Freezing one spin at a time: a lower bound for a nine-site piece of the triangular lattice in the Hubbard model

The sites, with one orbital each, lie on a triangular grid:

   1
 2   3       4
   5   6   7   8
     9

The 13 nearest-neighbour bonds are 1–2–3, 5–6–7–8, 1–3, 2–5, 3–5, 3–6, 4–7, 4–8, 5–9 and 6–9. The Hamiltonian is H = −t Σ hᵢⱼ + U Σ nᵢ↑nᵢ↓, where hᵢⱼ = Σσ (c†ᵢσ cⱼσ + h.c.) hops along a bond. Here t = 1 and U = 4, so energies are in units of t.

We bound E₀, the lowest energy of this finite lattice model with six electrons, from below using only 9×9 matrices.

Bounds are rounded outwards (lower ones down, upper ones up), unless marked “about”. Gaps and percentages come from the printed numbers.

The one-electron levels are −3.259, −2.094, −1.225, 0.231, 0.590, 1 (twice), 1.758 and 2, so six free electrons close a shell below a gap of 1.456. Minimizing the one-body part and the interaction separately gives about −13.16. From above, the best determinant found, which breaks spin symmetry with |n↑ − n↓| up to 0.41, gives −9.173 and a Lanczos vector of spin 0 over 7056 determinants gives E₀ ≤ −10.430, a correlation energy of 1.257.

Every multiplet has a state with three electrons of each spin. Write H = H↑ + H↓, where H↑ has the up spins' one-body terms and half of the interaction. The down electrons don't move in H↑ (a Falicov–Kimball model), so its minimum is found by freezing them on three sites, raising those by 2, and filling the lowest three levels. H↓ has the same minimum. There are 84 patterns, in 63 symmetry classes, and all were bounded in interval arithmetic in <0.01 s. These are the lowest eight and the highest two. A bond is cut if just one of its ends holds a frozen electron.

frozen on | equivalent patterns | bonds cut | moving electrons there | energy ≥
{3, 4, 9} | 2 | 8 | 0.40 | −5.3218
{1, 4, 5} | 2 | 8 | 0.40 | −5.3114
{2, 4, 9} | 2 | 7 | 0.38 | −5.2940
{1, 5, 9} | 1 | 6 | 0.38 | −5.2904
{4, 5, 9} | 2 | 6 | 0.40 | −5.2818
{2, 4, 5} | 2 | 7 | 0.42 | −5.2673
{1, 3, 9} | 1 | 6 | 0.39 | −5.2625
{3, 7, 9} | 1 | 9 | 0.42 | −5.2618
{1, 2, 3} | 1 | 3 | 0.70 | −4.8240
{4, 7, 8} | 1 | 1 | 0.76 | −4.7090

With {3, 4, 9} frozen, the filled levels are −2.780, −1.716 and −0.826, and the next is 0.389. Before rounding, the filled levels add up to the table's first energy, so E₀ ≥ 2×(−5.3218) = −10.6436. That closes 92% of the distance from −13.16 to the upper bound and leaves 17% of the correlation energy.

Nothing yet makes the frozen and the moving electrons share one density, as the two spins do at Sᶻ = 0 in any multiplet. Adding Σ wᵢ(nᵢ↑ − nᵢ↓) to H↑ and subtracting it from H↓ leaves H unchanged, and keeps the halves mirror images. A moving electron now pays wᵢ and a frozen one −wᵢ. The table gives mean densities per spin and site for the pattern above, each rounded on its own, and tuned values of w, with w₁ = 0.

equivalent sites | frozen | moving | trial state | w
1 | 0 | 0.45 | 0.35 | 0
2 | 0 | 0.42 | 0.34 | −0.01
3 | 1 | 0.15 | 0.31 | −0.03
4, 8 | 1/2 | 0.28 | 0.33 | 0.07
5 | 0 | 0.39 | 0.31 | 0
6 | 0 | 0.46 | 0.35 | 0.06
7 | 0 | 0.44 | 0.34 | 0.12
9 | 1 | 0.11 | 0.34 | 0.02

lowest patterns now | bonds cut | filled levels' sum ≥ | Σw over the pattern | energy ≥
{1, 5, 7} | 9 | −5.1545 | 0.12 | −5.2745
{5, 7, 9} | 7 | −5.1310 | 0.14 | −5.2710
{3, 7, 9} | 9 | −5.1610 | 0.11 | −5.2710
{1, 4, 5} | 8 | −5.2002 | 0.07 | −5.2702
{1, 4, 8} | 4 | −5.1288 | 0.14 | −5.2688
{3, 4, 9} | 8 | −5.2082 | 0.06 | −5.2682

So E₀ ≥ 2×(−5.2745) = −10.5490, and the gap shrinks by 44%, to 9.5% of the correlation energy. For other U and electron numbers N the same steps give:

U | N | a lowest pattern at w = 0 | bonds cut | E₀ ≥ | with tuned w | E₀ ≤ (determinant)
−4 | 6 | {2, 4, 6} | 9 | −19.369 | −19.280 | −17.437
0.5 | 6 | {3, 4, 5} | 8 | −12.713 | −12.694 | −12.655
2 | 6 | {3, 4, 9} | 8 | −11.622 | −11.571 | −11.151
8 | 6 | {1, 5, 9} | 6 | −9.563 | −9.385 | −6.794
16 | 6 | {1, 4, 8} | 4 | −8.835 | −8.461 | −5.442
4 | 2 | {4} | 2 | −6.504 | −6.069 | −5.854
4 | 4 | {1, 9} | 4 | −10.230 | −9.555 | −8.775
4 | 8 | {2, 3, 4, 9} | 9 | −8.553 | −8.269 | −6.432
4 | 10 | {3, 4, 5, 7, 8} | 7 | −4.201 | −3.832 | −1.772
4 | 12 | {2, 3, 5, 6, 7, 9} | 4 | 3.258 | 3.966 | 4.847